Replacing the long-range repulsion in an acyclic C₁₁H₁₃ non-Kekulé triradical by a short-range lower bound

The molecule is C₁₁H₁₃, with the SMILES [CH2]C([CH2])=CC([CH2])=CC(=C)C=C. Its 11 carbons, numbered in that order, have one π orbital each, and the 10 bonds are 1–2–3, 4–5–6, 7–8–9, 10–11, 2–4, 5–7 and 8–10. The Hamiltonian is H = −t Σ hᵢⱼ + U Σ nᵢ↑nᵢ↓ + Σ Vᵢⱼ(nᵢ − 1)(nⱼ − 1), where hᵢⱼ = Σσ (c†ᵢσ cⱼσ + h.c.) hops along a bond. Here t = 2.4 eV and U = 8 eV. The geometry is idealized as flat, with bonds of 1.4 Å and 120° angles; 1–2–4–5, 2–4–5–7, 4–5–7–8, 5–7–8–10 and 7–8–10–11 are trans. The last sum has each pair of atoms once. At r Å apart, Vᵢⱼ is the screened form U/(2√(1 + 0.6117r²)) rounded to 0.01 eV, which at the shortest distances gives 2.70 eV at 1.40 Å, 1.87 eV at 2.42 Å and 1.66 eV at 2.80 Å.

E₀ is the lowest energy of this finite Pariser–Parr–Pople model with 11 π electrons. How much of the repulsion can a short-range model keep, while staying below it as an operator?

Bounds are rounded outwards (lower ones down, upper ones up), and the uniform repulsion W is rounded down. Errors come from the printed numbers.

Up to one-body terms the repulsion is ½Σᵢⱼ Vᵢⱼnᵢnⱼ, with Vᵢᵢ = U. Some of its rows are:
atom 1: 8.00, 2.70, 1.87, 1.87, 1.31, 1.16, 1.02, 0.82, 0.78, 0.69, 0.59
atom 2: 2.70, 8.00, 2.70, 2.70, 1.87, 1.66, 1.31, 1.02, 0.98, 0.82, 0.69
atom 3: 1.87, 2.70, 8.00, 1.87, 1.66, 1.87, 1.16, 0.98, 1.02, 0.78, 0.68
atom 4: 1.87, 2.70, 1.87, 8.00, 2.70, 1.87, 1.87, 1.31, 1.16, 1.02, 0.82
atom 5: 1.31, 1.87, 1.66, 2.70, 8.00, 2.70, 2.70, 1.87, 1.66, 1.31, 1.02
atom 6: 1.16, 1.66, 1.87, 1.87, 2.70, 8.00, 1.87, 1.66, 1.87, 1.16, 0.98

Put xᵢ = nᵢ − 1, so that Σxᵢ = 0; all eigenvalues below are on such neutral vectors. If V − W is positive semidefinite on them, dropping ½x·(V − W)x can only lower the energy. This is Onsager's argument, and it leaves the repulsion W and a one-body potential. The simpler model's ground state, tried in the full H, also gives an upper bound. A uniform on-site W can be as large as V's least eigenvalue, 4.692 eV, whose charge pattern is (0.03, −0.23, 0.05, 0.31, −0.54, 0.18, 0.42, −0.49, 0.17, 0.23, −0.13). With W = 4.69 eV, the dropped term's mean in H's numerical ground state is spread over V's eigenvectors as follows.

eigenvalue v | ⟨x²⟩ along it | ½(v − 4.69)⟨x²⟩
4.692 | 0.5327 | 0.001
4.748 | 0.5026 | 0.015
4.879 | 0.4644 | 0.044
5.284 | 0.4259 | 0.126
5.699 | 0.2416 | 0.122
5.915 | 0.2459 | 0.151
6.458 | 0.1543 | 0.136
6.661 | 0.2298 | 0.226
8.209 | 0.0868 | 0.153
11.568 | 0.0321 | 0.110

A small semidefinite program then chooses, for each of three ranges, a W that is positive semidefinite on neutral vectors and makes that mean nearly least, and V − W ⪰ 0 is checked exactly after rounding. The table has each entry where some W isn't 0.

atom or pair | V | W on-site | W up to one bond | W up to two bonds
1 | 8.00 | 6.02 | 5.99 | 7.65
2 | 8.00 | 4.26 | 5.71 | 6.90
3 | 8.00 | 5.59 | 5.70 | 6.67
4 | 8.00 | 5.26 | 5.45 | 6.22
5 | 8.00 | 4.30 | 5.33 | 5.32
6 | 8.00 | 5.18 | 5.23 | 5.07
7 | 8.00 | 5.17 | 5.36 | 6.12
8 | 8.00 | 4.20 | 5.20 | 6.36
9 | 8.00 | 5.32 | 5.63 | 5.90
10 | 8.00 | 4.80 | 6.00 | 6.35
11 | 8.00 | 5.29 | 6.59 | 6.08
1–2 | 2.70 | 0 | 0.71 | 2.03
2–3 | 2.70 | 0 | 0.62 | 1.62
2–4 | 2.70 | 0 | 0.50 | 1.32
4–5 | 2.70 | 0 | 0.40 | 0.57
5–6 | 2.70 | 0 | 0.37 | 0.18
5–7 | 2.70 | 0 | 0.45 | 0.61
7–8 | 2.70 | 0 | 0.34 | 1.04
8–9 | 2.70 | 0 | 0.34 | 0.96
8–10 | 2.70 | 0 | 0.43 | 1.20
10–11 | 2.70 | 0 | 1.13 | 0.99
1–3 | 1.87 | 0 | 0 | 1.24
1–4 | 1.87 | 0 | 0 | 0.90
2–5 | 1.87 | 0 | 0 | 0.14
3–4 | 1.87 | 0 | 0 | 0.55
4–6 | 1.87 | 0 | 0 | −0.07
4–7 | 1.87 | 0 | 0 | 0.24
5–8 | 1.87 | 0 | 0 | 0.14
6–7 | 1.87 | 0 | 0 | −0.05
7–9 | 1.87 | 0 | 0 | 0.17
7–10 | 1.87 | 0 | 0 | 0.44
8–11 | 1.87 | 0 | 0 | 0.40
9–10 | 1.87 | 0 | 0 | 0.26

Each interacting model's energy is certified by Barta's inequality in Lieb's cone of spin-reflection-positive states, in about 3.2 s. The best determinant found, with Sᶻ = 3/2, gives −16.746 eV, which is 1.449 eV above the last row's upper bound. Errors are measured from that bound, as shares of this correlation energy.

W | largest eigenvalue of V − W | dropped term's mean in H's state | Σ⟨nᵢ↑nᵢ↓⟩ in the simpler model | E₀ ≥ | E₀ ≤ | lower bound's error
none (Hartree) | 11.57 | 7.922 | degenerate | −28.605 | – | 718%
uniform on-site | 6.88 | 1.084 | 1.59 | −19.357 | −18.109 | 80%
on-site | 6.60 | 0.777 | 1.54 | −19.020 | −18.143 | 57%
up to one bond | 4.80 | 0.440 | 1.51 | −18.653 | −18.177 | 32%
up to two bonds | 2.86 | 0.229 | 1.49 | −18.431 | −18.189 | 16%
all of V | 0.00 | 0.000 | 1.46 | −18.196 | −18.195 | –

Cutting V off in the fluctuations x, while keeping the one-body potential, isn't safe. Taking U alone or U and the bonds' Vᵢⱼ as W leaves least eigenvalues of −3.31 and −4.26 eV in V − W, and gives energies of about −14.908 and −17.955 eV, both above E₀.